Temple's inequality for a Morse-like well

(a) A particle on the line has H = −d²/dx² + V with V = (1/20)e^(−3x) − 2e^(−x) (ħ²/2m = 1). E₀ is its lowest energy. Enclose E₀ from the mean and variance of H in simple states, with a proved bound on the next level.
(b) As in (a), with V = e^(−3x) − 2e^(−x).

Bounds are rounded outwards (lower ones down, upper ones up), and energy variances are rounded up. Gaps and percentages come from the rounded numbers as printed.

(a) Put y = e^(−x) > 0, so that y′ = −y and V = y³/20 − 2y.

Let E₁ be the bottom of the rest of the spectrum. The Morse potential V₀ = 25y²/64 − 45y/16 has levels eₙ = −(7/4 − n)² for n < 7/4, and a continuum from 0. Since
  V − V₀ = y³/20 − 25y²/64 + 13y/16 = (1/20)y(y − 125/32)² + 203y/4096 ≥ 0
min–max gives E₁ ≥ −9/16.

If E₁ ≥ ρ, then (H − E₀)(H − ρ) ≥ 0, so a state of mean energy η < ρ and variance σ² gives Temple's bounds η − σ²/(ρ − η) ≤ E₀ ≤ η. Take ρ = −9/16.

For ψ = φ = y² e^(−3y/4), (H + 4)ψ = (y³/20 − 9y²/16 + 7y/4)φ. Averaging over the normalized φ², ⟨yⁿ⁺¹⟩/⟨yⁿ⟩ = 2(n + 4)/3, so ⟨y⟩ = 8/3, ⟨y²⟩ = 80/9, ⟨y³⟩ = 320/9, ⟨y⁴⟩ = 4480/27, ⟨y⁵⟩ = 71680/81 and ⟨y⁶⟩ = 143360/27. Then
  (ψ, (H + 4)ψ) = ⟨y³/20 − 9y²/16 + 7y/4⟩ = 16/9 − 5 + 14/3 = 13/9
  ‖(H + 4)ψ‖² = ⟨y⁶/400 − 9y⁵/160 + 629y⁴/1280 − 63y³/32 + 49y²/16⟩ = 1792/135 − 448/9 + 4403/54 − 70 + 245/9 = 203/90
so η = −4 + 13/9 = −23/9 and σ² = 203/90 − (13/9)² = 137/810. Thus E₀ ≥ −23/9 − (137/810)/(−9/16 + 23/9) = −3789/1435 > −2.641.

So −2.641 ≤ E₀ ≤ −2.555, a gap of 3.7% of the zero-point energy (2.30). Numerically (uncertified) E₀ ≈ −2.5653. On the same scale the lower bound misses it by 3.3%, and the upper by 0.45%. By Eckart's inequality this state has a squared overlap of at least (ρ − η)/(ρ − E₀) ≥ (287/144)/(−9/16 + 2.641) ≥ 0.958 with the true one.

(b) Put y = e^(−x) > 0, so that y′ = −y and V = y³ − 2y.

The Morse potential V₀ = 4y² − 6y has levels eₙ = −(1 − n)² for n < 1, and a continuum from 0. Since
  V − V₀ = y³ − 4y² + 4y = y(y − 2)² ≥ 0
min–max gives E₁ ≥ 0.

Take ρ = 0.

For ψ = φ = √y·e^(−5y/3), (H + 1/4)ψ = (y³ − 25y²/9 + 4y/3)φ. Averaging over the normalized φ², ⟨yⁿ⁺¹⟩/⟨yⁿ⟩ = 3(n + 1)/10, so ⟨y⟩ = 3/10, ⟨y²⟩ = 9/50, ⟨y³⟩ = 81/500, ⟨y⁴⟩ = 243/1250, ⟨y⁵⟩ = 729/2500 and ⟨y⁶⟩ = 6561/12500. Then
  (ψ, (H + 1/4)ψ) = ⟨y³ − 25y²/9 + 4y/3⟩ = 81/500 − 1/2 + 2/5 = 31/500
  ‖(H + 1/4)ψ‖² = ⟨y⁶ − 50y⁵/9 + 841y⁴/81 − 200y³/27 + 16y²/9⟩ = 6561/12500 − 81/50 + 2523/1250 − 6/5 + 8/25 = 541/12500
so η = −1/4 + 31/500 = −47/250 and σ² = 541/12500 − (31/500)² < 0.0395. Thus E₀ ≥ −47/250 − 0.0395/(47/250) > −0.399.

For ψ = (1 + y)φ with φ = √y·e^(−2y), Hψ = (y⁴ − 3y³ + 2y² − y/4 − 1/4)φ. Averaging over the normalized φ², ⟨yⁿ⁺¹⟩/⟨yⁿ⟩ = (n + 1)/4, so ⟨y⟩ = 1/4, ⟨y²⟩ = 1/8, ⟨y³⟩ = 3/32, ⟨y⁴⟩ = 3/32, ⟨y⁵⟩ = 15/128, ⟨y⁶⟩ = 45/256, ⟨y⁷⟩ = 315/1024 and ⟨y⁸⟩ = 315/512. Then
  ‖ψ‖² = ⟨y² + 2y + 1⟩ = 1/8 + 1/2 + 1 = 13/8
  (ψ, Hψ) = ⟨y⁵ − 2y⁴ − y³ + 7y²/4 − y/2 − 1/4⟩ = 15/128 − 3/16 − 3/32 + 7/32 − 1/8 − 1/4 = −41/128
  ‖Hψ‖² = ⟨y⁸ − 6y⁷ + 13y⁶ − 25y⁵/2 + 5y⁴ + y³/2 − 15y²/16 + y/8 + 1/16⟩ = 315/512 − 945/512 + 585/256 − 375/256 + 15/32 + 3/64 − 15/128 + 1/32 + 1/16 = 21/256
so η = (−41/128)/(13/8) = −41/208 and σ² = (21/256)/(13/8) − (41/208)² = 503/43264. Thus E₀ ≥ −41/208 − (503/43264)/(41/208) = −21/82 > −0.257.

So −0.257 ≤ E₀ ≤ −0.197, a gap of 30% of the binding energy. Numerically (uncertified) E₀ ≈ −0.1990. On the same scale the lower bounds −0.399 and −0.257 miss it by 101% and 29%, and the upper bounds −0.188 and −0.197 by 5.5% and 1.0%. By Eckart's inequality the last state has a squared overlap of at least (ρ − η)/(ρ − E₀) ≥ (41/208)/(0.257) ≥ 0.76 with the true one.